Choosing moments to bound the energy of a 15-site piece of the square lattice in the extended Hubbard model

The sites, with one orbital each, lie on a square grid:

 1   2   3   4   5   6
 7   8   9      10  11
    12  13          14  15

The 18 nearest-neighbour bonds are 1–2–3–4–5–6, 7–8–9, 10–11, 12–13, 14–15, 1–7, 2–8, 3–9, 5–10, 6–11, 8–12, 9–13 and 11–14. The Hamiltonian is H = −t Σ hᵢⱼ + U Σ nᵢ↑nᵢ↓ + V Σ (nᵢ − 1)(nⱼ − 1), where hᵢⱼ = Σσ (c†ᵢσ cⱼσ + h.c.) hops along a bond. Here t = 1, U = 6 and V = 3 on the bonds, so energies are in units of t.

E₀ is the lowest energy of this finite lattice model with 14 electrons. Which of 11 families of constraints raise a lower bound on it most cheaply?

Bounds are rounded outwards (lower ones down, upper ones up). Unless stated otherwise, gaps and percentages come from the printed numbers.

The one-electron levels are ±2.728, ±2.275, ±1.463, ±1.414, ±1.055, ±0.362 and 0 (three times), so 14 free electrons leave an open shell, with two in the three orbitals at 0, at a total of −18.59. With the interaction, the best determinant found gives E₀ ≤ −18.451, and a matrix-product state of bond dimension 200 gives E₀ ≤ −18.835. Their difference, 0.384, serves as the correlation energy.

A ground state makes the matrix ⟨A†B⟩ positive semidefinite for A, B in any list of operators, and has ⟨A†(Σnᵢ − 14)⟩ = 0, so the least ⟨H⟩ under these conditions is a lower bound. The first list has 1, cᵢσ, nᵢ, nᵢ↑nᵢ↓, cᵢ↑cᵢ↓, the spins Sᵢ and their adjoints. Averaging over spin rotations and the four permutations of the sites that preserve H leaves 452 unknown moments, and the bound is −30.439. No state has the optimal moments found. They make site 5 empty, single and double with probabilities p₀ = 0.415, p₁ = 0.000 and p₂ = 0.585, for which Cauchy–Schwarz limits √(⟨h₄₅⟩² + ⟨h₅₆⟩² + ⟨h₅,₁₀⟩²) to √(8p₁)(√p₀ + √p₂) = 0.00, yet they have √(1.406² + 0.822² + 0.822²) = 1.82.

At site 2 the equations of motion are
  [c₂↑, H] = −c₁↑ − c₃↑ − c₈↑ + 6n₂↓c₂↑ + φc₂↑,
  [n₂↓c₂↑, H] = 6n₂↓c₂↑ + φn₂↓c₂↑ − (n₂↓c₁↑ − S⁻₂c₁↓ + c†₁↓c₂↑c₂↓) − (n₂↓c₃↑ − S⁻₂c₃↓ + c†₃↓c₂↑c₂↓) − (n₂↓c₈↑ − S⁻₂c₈↓ + c†₈↓c₂↑c₂↓),
where φ = 3(n₁ − 1) + 3(n₃ − 1) + 3(n₈ − 1) is the potential of the other sites.
They suggest some of these 11 candidates, each taken together with adjoints, spin-rotated images and i ↔ j:
- Hubbard operators: nᵢ↓cᵢ↑ on the 15 sites
- bond hops: c†ᵢσ cⱼσ′ on the 18 bonds
- bond pairs: cᵢσ cⱼσ′ on the 18 bonds
- spin-dressed electrons: Sᶻᵢcⱼ↑ + S⁻ᵢcⱼ↓ on the 18 bonds
- charge-dressed electrons: nᵢcⱼ↑ on the 18 bonds
- spin twists: Sᵢ×Sⱼ on the 18 bonds
- distant charge dressings: nᵢcₖ↑ on the 21 pairs i, k two bonds apart
- distant hops: c†ᵢσ cₖσ′ on the 21 pairs i, k two bonds apart
- two-site density matrices: ρ ⪰ 0 on the 18 bonds
- three-site density matrices: ρ ⪰ 0 on the 29 connected triples
- stationarity conditions: ⟨[H, A†B]⟩ = 0, true of any eigenstate, for A and B of the form cᵢ↑ or nᵢ↓cᵢ↑

Each round tries every candidate left. The table gives the share of the remaining gap that it closes, and in brackets the moments that it adds. Of those that close at least 2% and a third of the round's largest share, the best per added moment is kept. A row ends when its family is kept, and too large means over 3500 moments. We stop after six rounds. Figures for sets whose bounds aren't printed use unrounded values.

candidate | round 1 | round 2 | round 3 | round 4 | round 5 | round 6
Hubbard operators | 26% (182)
bond hops | 78% (640) | 72% (618)
bond pairs | 10% (284) | 0.1% (262) | 46% (218)
spin-dressed electrons | 7% (537) | 1% (736) | 1% (687) | 0.4% (687) | 0.4% (687) | 0.1% (619)
charge-dressed electrons | 72% (535) | 79% (734) | 52% (685) | 22% (685) | 24% (685) | 20% (617)
spin twists | 0% (73) | 0% (73) | 0.3% (212) | 0.1% (212) | 1% (212) | 0.4% (374)
distant charge dressings | 65% (649) | 78% (849) | 54% (793) | 25% (793) | 26% (793) | 20% (710)
distant hops | 5% (788) | 5% (763) | 65% (1219) | 39% (1156) | 43% (1156)
two-site density matrices | 21% (33) | 18% (0) | 16% (0) | 13% (0)
three-site density matrices | 66% (1166) | 62% (1094) | 63% (947) | 39% (916) | 30% (916) | too large
stationarity conditions | 0% (236) | 0% (236) | 1% (225) | 0.4% (224) | 0.3% (224) | 3% (213)

round | added | moments | largest block | seconds for the kept set | E₀ ≥ | gap/correlation energy
1 | Hubbard operators | 634 | 22 | 0.2 | −27.365 | 2221%
2 | bond hops | 1252 | 44 | 1.1 | −21.255 | 630%
3 | bond pairs | 1470 | 44 | 1.3 | −20.141 | 340%
4 | two-site density matrices | 1470 | 44 | 1.7 | −19.971 | 296%
5 | distant hops | 2626 | 69 | 7.9 | −19.481 | 168%
6 | charge-dressed electrons | 3243 | 69 | 12 | −19.349 | 134%

The distant hops work together with the bond hops: they raise the bound by 0.466 in round 2, but by 1.576 in round 3. Once the bond hops are in, the gain from charge-dressed electrons falls from 6.772 to 1.256. Leaving one family out of the final set multiplies its gap by 1.15 (Hubbard operators), 3.0 (bond hops), 1.00 (bond pairs), 1.17 (two-site density matrices), 1.67 (distant hops) and 1.26 (charge-dressed electrons).

Here are some uncertified moments of the optima found, beside the symmetry-averaged trial state's.

moment | round 1 | round 2 | round 6 | trial state
⟨n₁⟩ | 1.107 | 1.020 | 1.646 | 1.811
⟨n₂⟩ | 0.755 | 0.865 | 0.248 | 0.085
⟨n₃⟩ | 1.159 | 1.058 | 1.710 | 1.893
⟨n₄⟩ | 0.730 | 0.795 | 0.284 | 0.113
⟨n₅⟩ | 1.192 | 1.085 | 1.661 | 1.848
⟨n₆⟩ | 0.722 | 0.824 | 0.321 | 0.150
⟨n₇⟩ | 0.767 | 0.837 | 0.310 | 0.167
⟨n₁↑n₁↓⟩ | 0.366 | 0.371 | 0.709 | 0.817
⟨n₂↑n₂↓⟩ | 0.269 | 0.336 | 0.061 | 0.001
⟨n₃↑n₃↓⟩ | 0.433 | 0.446 | 0.785 | 0.896
⟨n₄↑n₄↓⟩ | 0.102 | 0.189 | 0.040 | 0.002
⟨n₅↑n₅↓⟩ | 0.427 | 0.432 | 0.732 | 0.853
⟨n₆↑n₆↓⟩ | 0.083 | 0.188 | 0.033 | 0.003
⟨n₇↑n₇↓⟩ | 0.126 | 0.205 | 0.041 | 0.003
⟨h₁₂⟩ | 0.967 | 0.817 | 0.606 | 0.551
⟨h₁₇⟩ | 1.372 | 1.059 | 1.020 | 1.001
⟨h₂₃⟩ | 0.940 | 0.732 | 0.497 | 0.429
⟨h₂₈⟩ | 0.565 | 0.725 | 0.365 | 0.315
⟨h₃₄⟩ | 1.010 | 0.775 | 0.701 | 0.629
⟨h₄₅⟩ | 1.279 | 0.825 | 0.745 | 0.631
⟨h₅₆⟩ | 0.834 | 0.880 | 0.601 | 0.544

With the multipliers checked in interval arithmetic, the families kept give −19.349 ≤ E₀ ≤ −18.835. For other values of V, here is the bracket with the first list and Hubbard operators, and the share of it that one more family closes.

V | 0 | 0.75 | 1.5 | 6
E₀ ≤ | −8.323 | −8.939 | −9.727 | −68.112
E₀ ≥ | −10.811 | −12.969 | −15.816 | −70.945
bond hops | 0.2% | 26% | 40% | 97%
bond pairs | 0% | 0% | 0% | 6%
spin-dressed electrons | 45% | 24% | 12% | 5%
charge-dressed electrons | 8% | 41% | 56% | 95%
spin twists | 0% | 0% | 0% | 0%
distant charge dressings | 8% | 35% | 50% | 89%
distant hops | 0% | 0.2% | 1% | 14%
two-site density matrices | 2% | 26% | 24% | 22%
three-site density matrices | 38% | 55% | 57% | 92%
stationarity conditions | 0.2% | 0% | 0% | 0%